Density-matrix bounds for ethynylketene (C₄H₂O) as the C1–O bond stretches, (8e, 8o)

The model geometry is planar Cs, with these bond lengths in Å: C1–O 1.16; C1–C2 1.31; C2–C3 1.41; C3–C4 1.20; C2–H1 1.08; C4–H2 1.05. Angles: O–C1–C2 180°, C2–C3–C4 180°, C3–C4–H2 180°, C3–C2–C1 123°, H1–C2–C1 119°. From there C1–O is set to r = 1.16, 1.4, 1.7, 2, 2.3 and 2.9 Å, the pieces moving rigidly. At each point H is the Coulomb Hamiltonian of 8 electrons in the 8 natural orbitals of a ¹A′ CASSCF/6-31G solution, with 13 inner orbitals (11 a′, 2 a″) kept full. This finite model is defined by its integrals in double precision, and its lower bounds say nothing about the continuum.

Orbitals at 1.16 Å (Cs labels; main atomic weights):
1 (a′): σ(C1–O, C1–C2); C1 2s 41%, C2 2p 30%
2 (a′): σ(C1–O); O 2p 52%, C1 2p 34%
3 (a″): π(C1–C2); C2 2p 58%, C1 2p 35%
4 (a′): in-plane π(C1–O); O 2p 66%, C1 2p 34%
5 (a′): in-plane π*(C1–O); C1 2p 60%, O 2p 33%
6 (a″): π*(C1–O, C1–C2); C1 2p 51%, C2 2p 35%
7 (a′): σ*(C1–O, C1–C2); C1 2s 51%, O 2p 15%, C2 2p 12%
8 (a′): σ*(C1–O, C1–C2); C1 2p 40%, C2 2p 17%, C2 2s 16%, non-valence 10%

E(r) is H's lowest singlet eigenvalue, in millihartree (mEh) from −227.288 hartree. The correlation energy will mean its depth below the restricted Hartree–Fock solution of H that is reached from Φ, the closed-shell determinant of these orbitals with most weight in that state. How do the lower bounds hold up along this path, and do MP2 or coupled cluster fall below them?

Energy bounds are rounded outwards (lower ones down, upper ones up), and MP2, CCSD and CCSD(T) energies towards E. The bounds' gaps, and the percentages that follow, come from the printed numbers.

⟨H⟩ is linear in the one- and two-electron density matrices (the moments), so its minimum under conditions that every state obeys is a lower bound, here certified in interval arithmetic. The minimizing moments are called the optimum. With annihilators a, occupations n = a†a and their total N, ⟨B†B⟩ ≥ 0 for any linear combination B of monomials aa (D), a†a† (Q) or a†a (G). For aaa (T1) or a†aa (T2), the three-electron terms cancel in ⟨B†B + BB†⟩ ≥ 0. The moments are spin-invariant, and obey the sum rules ⟨X(N − 8)⟩ = ⟨XS_z⟩ = 0 for X = 1 or a†a.

Full CI gives the trial state Ψ (¹A′), which is numerically exact, so the gaps below are the lower bounds' own slack.
r | natural occupations | weight of Φ | correlation energy | E ≤
1.16 Å | 1.98 1.98 1.95 1.94 0.06 0.05 0.03 0.01 | 0.93 | 126 | −127.150
1.4 Å | 1.98 1.95 1.93 1.89 0.11 0.07 0.05 0.02 | 0.88 | 166 | −99.024
1.7 Å | 1.98 1.91 1.88 1.79 0.21 0.12 0.09 0.02 | 0.80 | 190 | −11.21
2 Å | 1.98 1.90 1.73 1.59 0.41 0.28 0.10 0.02 | 0.65 | 170 | 55.85
2.3 Å | 1.98 1.89 1.48 1.29 0.71 0.53 0.11 0.02 | 0.44 | 155 | 88.91
2.9 Å | 1.98 1.88 1.16 1.05 0.95 0.84 0.12 0.02 | 0.23 | 155 | 103.07

Lower bounds, with each gap as a share of the correlation energy:
r | DQ | DQG | DQG+T1 | DQG+T1+T2
1.16 Å | −528 (318%) | −143.26 (13%) | −131.68 (3.6%) | −127.644 (0.39%)
1.4 Å | −699 (361%) | −121.9 (14%) | −107.01 (4.8%) | −100.342 (0.79%)
1.7 Å | −968 (504%) | −42.5 (16%) | −23.96 (6.7%) | −14.28 (1.6%)
2 Å | −1154 (712%) | 20.2 (21%) | 40.55 (9.0%) | 51.67 (2.5%)
2.3 Å | −1259 (870%) | 53.7 (23%) | 74.66 (9.2%) | 85.22 (2.4%)
2.9 Å | −1374 (953%) | 74.0 (19%) | 93.41 (6.2%) | 100.36 (1.7%)
mean seconds | 0.1 | 0.2 | 0.6 | 4.9

Next is the DQG optimum, uncertified. An eigenvalue is the least value of a condition's mean square over B with coefficients of norm 1 (– if above −10⁻⁵). At 2.3 Å and 2.9 Å another singlet is so close that the optimum may resemble a mixture of states.
r | DQG gap | largest difference from Ψ's occupations | T1 eigenvalue | T2 eigenvalue | gap closed by T1
1.16 Å | 16.11 | 0.0088 | −0.0075 | −0.011 | 72%
1.4 Å | 22.876 | 0.016 | −0.012 | −0.019 | 65%
1.7 Å | 31.29 | 0.021 | −0.020 | −0.031 | 59%
2 Å | 35.65 | 0.042 | −0.034 | −0.052 | 57%
2.3 Å | 35.21 | 0.11 | −0.065 | −0.097 | 60%
2.9 Å | 29.07 | 0.16 | −0.063 | −0.10 | 67%

At 1.16 Å, Ψ has the leading weights |22220000⟩ 0.926, |22202000⟩ 0.022, |22020200⟩ 0.019 (digits are occupations of that point's natural orbitals, in order). The DQG optimum violates T1, for example on orbitals 1 [σ(C1–O, C1–C2)], 4 [in-plane π(C1–O)] and 5 [in-plane π*(C1–O)]. Take B₁ = a₅↑a₁↓a₁↑ and B₂ = a₅↑a₄↓a₄↑ (braces are anticommutators).
rounded mean of | Ψ | DQG
{B₁†, B₁} = n₁↑n₁↓n₅↑ + (1−n₁↑)(1−n₁↓)(1−n₅↑) = 1 − n₁↑ − n₁↓ − n₅↑ + n₁↑n₁↓ + n₁↑n₅↑ + n₁↓n₅↑ | 0.0304 | 0.0243
{B₂†, B₂} = n₄↑n₄↓n₅↑ + (1−n₄↑)(1−n₄↓)(1−n₅↑) | 0.0009 | 0.0001
{B₁†, B₂} = [n₅↑ + (1−n₅↑)]a†₁↑a†₁↓a₄↓a₄↑ = a†₁↑a†₁↓a₄↓a₄↑ | 0.0040 | 0.0097
In the last column the cross term's size exceeds the Cauchy–Schwarz limit √(0.0243×0.0001) = 0.0016. For B = B₁ − 2B₂, ⟨B†B + BB†⟩ = 0.0243 + 4×0.0001 − 4×0.0097 = −0.0141, against 0.0180 in Ψ. Alone, this 2×2 block gives E ≥ −143.01, closing 1.6% of the gap.

That optimum also violates T2, for example on orbitals 1 [σ(C1–O, C1–C2)], 3 [π(C1–C2)] and 4 [in-plane π(C1–O)]. Take B₁ = a†₄↓a₃↑a₁↑ and B₂ = a†₁↓a₄↑a₃↑.
rounded mean of | Ψ | DQG
{B₁†, B₁} = n₁↑n₃↑(1−n₄↓) + (1−n₁↑)(1−n₃↑)n₄↓ = n₄↓ + n₁↑n₃↑ − n₁↑n₄↓ − n₃↑n₄↓ | 0.0284 | 0.0273
{B₂†, B₂} = (1−n₁↓)n₃↑n₄↑ + n₁↓(1−n₃↑)(1−n₄↑) | 0.0049 | −0.0001
{B₁†, B₂} = [n₃↑ + (1−n₃↑)]a†₁↑a†₁↓a₄↓a₄↑ = a†₁↑a†₁↓a₄↓a₄↑ | 0.0040 | 0.0097
The last column's −0.0001 for B₂ is already impossible, and the cross term makes it worse. For B = B₁ − 2B₂, ⟨B†B + BB†⟩ = 0.0273 − 4×0.0001 − 4×0.0097 = −0.0119, against 0.0320 in Ψ. Alone, this 2×2 block gives E ≥ −143.23, closing 0.2% of the gap.

At 2 Å, where the DQG gap is largest in mEh, Ψ has the leading weights |22220000⟩ 0.654, |22202000⟩ 0.103, |22111100⟩ 0.082. The DQG optimum violates T1, for example on orbitals 3 [σ(C1–O)], 4 [in-plane π(C1–O)], 5 [in-plane π*(C1–O)] and 6 [σ*(C1–O)]. Take B₁ = a₆↑a₅↑a₄↓ and B₂ = a₆↓a₆↑a₃↑.
rounded mean of | Ψ | DQG
{B₁†, B₁} = n₄↓n₅↑n₆↑ + (1−n₄↓)(1−n₅↑)(1−n₆↑) = 1 − n₄↓ − n₅↑ − n₆↑ + n₄↓n₅↑ + n₄↓n₆↑ + n₅↑n₆↑ | 0.006 | 0.003
{B₂†, B₂} = n₃↑n₆↑n₆↓ + (1−n₃↑)(1−n₆↑)(1−n₆↓) | 0.008 | −0.004
{B₁†, B₂} = −[n₆↑ + (1−n₆↑)]a†₄↓a†₅↑a₆↓a₃↑ = −a†₄↓a†₅↑a₆↓a₃↑ | 0.002 | 0.016
The last column's −0.004 for B₂ is already impossible, and the cross term makes it worse. For B = B₁ − B₂, ⟨B†B + BB†⟩ = 0.003 − 0.004 − 2×0.016 = −0.033, against 0.010 in Ψ. Alone, this 2×2 block gives E ≥ 21.1, closing 2.5% of the gap.

That optimum also violates T2, for example on orbitals 3 [σ(C1–O)], 5 [in-plane π*(C1–O)] and 6 [σ*(C1–O)]. Take B₁ = a†₃↓a₆↑a₃↑ and B₂ = a†₅↓a₆↑a₅↑.
rounded mean of | Ψ | DQG
{B₁†, B₁} = n₃↑(1−n₃↓)n₆↑ + (1−n₃↑)n₃↓(1−n₆↑) = n₃↓ − n₃↑n₃↓ + n₃↑n₆↑ − n₃↓n₆↑ | 0.044 | 0.019
{B₂†, B₂} = n₅↑(1−n₅↓)n₆↑ + (1−n₅↑)n₅↓(1−n₆↑) | 0.010 | −0.002
{B₁†, B₂} = [n₆↑ + (1−n₆↑)]a†₃↑a†₅↓a₅↑a₃↓ = a†₃↑a†₅↓a₅↑a₃↓ | 0.005 | 0.021
The last column's −0.002 for B₂ is already impossible, and the cross term makes it worse. For B = B₁ − B₂, ⟨B†B + BB†⟩ = 0.019 − 0.002 − 2×0.021 = −0.025, against 0.044 in Ψ. Alone, this 2×2 block gives E ≥ 20.6, closing 1.1% of the gap.

At 2.9 Å, Ψ has the leading weights |22220000⟩ 0.230, |22111100⟩ 0.215, |22202000⟩ 0.193. The DQG optimum violates T1, for example on orbitals 2 [π(C1–C2)], 4 [in-plane π(C1–O)], 5 [in-plane π*(C1–O)] and 7 [π*(C1–C2)]. Take B₁ = a₇↑a₅↑a₂↑ and B₂ = a₇↑a₄↑a₂↑.
rounded mean of | Ψ | DQG
{B₁†, B₁} = n₂↑n₅↑n₇↑ + (1−n₂↑)(1−n₅↑)(1−n₇↑) = 1 − n₂↑ − n₅↑ − n₇↑ + n₂↑n₅↑ + n₂↑n₇↑ + n₅↑n₇↑ | 0.008 | 0.000
{B₂†, B₂} = n₂↑n₄↑n₇↑ + (1−n₂↑)(1−n₄↑)(1−n₇↑) | 0.008 | −0.004
{B₁†, B₂} = [n₂↑n₇↑ − (1−n₂↑)(1−n₇↑)]a†₅↑a₄↑ = −(1 − n₂↑ − n₇↑)a†₅↑a₄↑ | −0.001 | −0.041
The last column's −0.004 for B₂ is already impossible, and the cross term makes it worse. For B = B₁ + B₂, ⟨B†B + BB†⟩ = 0.000 − 0.004 − 2×0.041 = −0.086, against 0.014 in Ψ. Alone, this 2×2 block, the better of two tried, gives E ≥ 74.2, closing 0.7% of the gap.

MP2, CCSD (iterated from the CISD amplitudes) and CCSD(T) are floating-point values for the same H, on the restricted Hartree–Fock solution that Φ relaxes to. A – means that the method was not run, the reference being too poor, or did not converge.
r | HOMO–LUMO gap (hartree) | MP2 | CCSD | CCSD(T)
1.16 Å | 0.69 | −102.3 | −125.99 | −126.70
1.4 Å | 0.61 | −67.3 | −95.7 | −97.80
1.7 Å | 0.54 | 66.3 | 0.7 | −9.78
2 Å | 0.52 | 157.6 | 72.8 | 61.7
2.3 Å | 0.51 | 186.2 | 106.0 | 95.7
2.9 Å | 0.50 | 204.3 | – | –
All the values shown lie above the upper bounds, and so above E.

One point's lower bound and another's upper bound enclose E(2.9 Å) − E(1.16 Å), which the trial energies put at 230.22.
conditions | at least | at most | width over that
DQG | 74.0 − (−127.150) = 201.15 | 103.07 − (−143.26) = 246.33 | 20%
DQG+T1 | 93.41 − (−127.150) = 220.56 | 103.07 − (−131.68) = 234.75 | 6.2%
DQG+T1+T2 | 100.36 − (−127.150) = 227.51 | 103.07 − (−127.644) = 230.714 | 1.4%
DQG proves that 1.16 Å is the lowest of these points in this orbital space, whereas DQ cannot rule out 1.4 Å, 1.7 Å, 2 Å, 2.3 Å or 2.9 Å.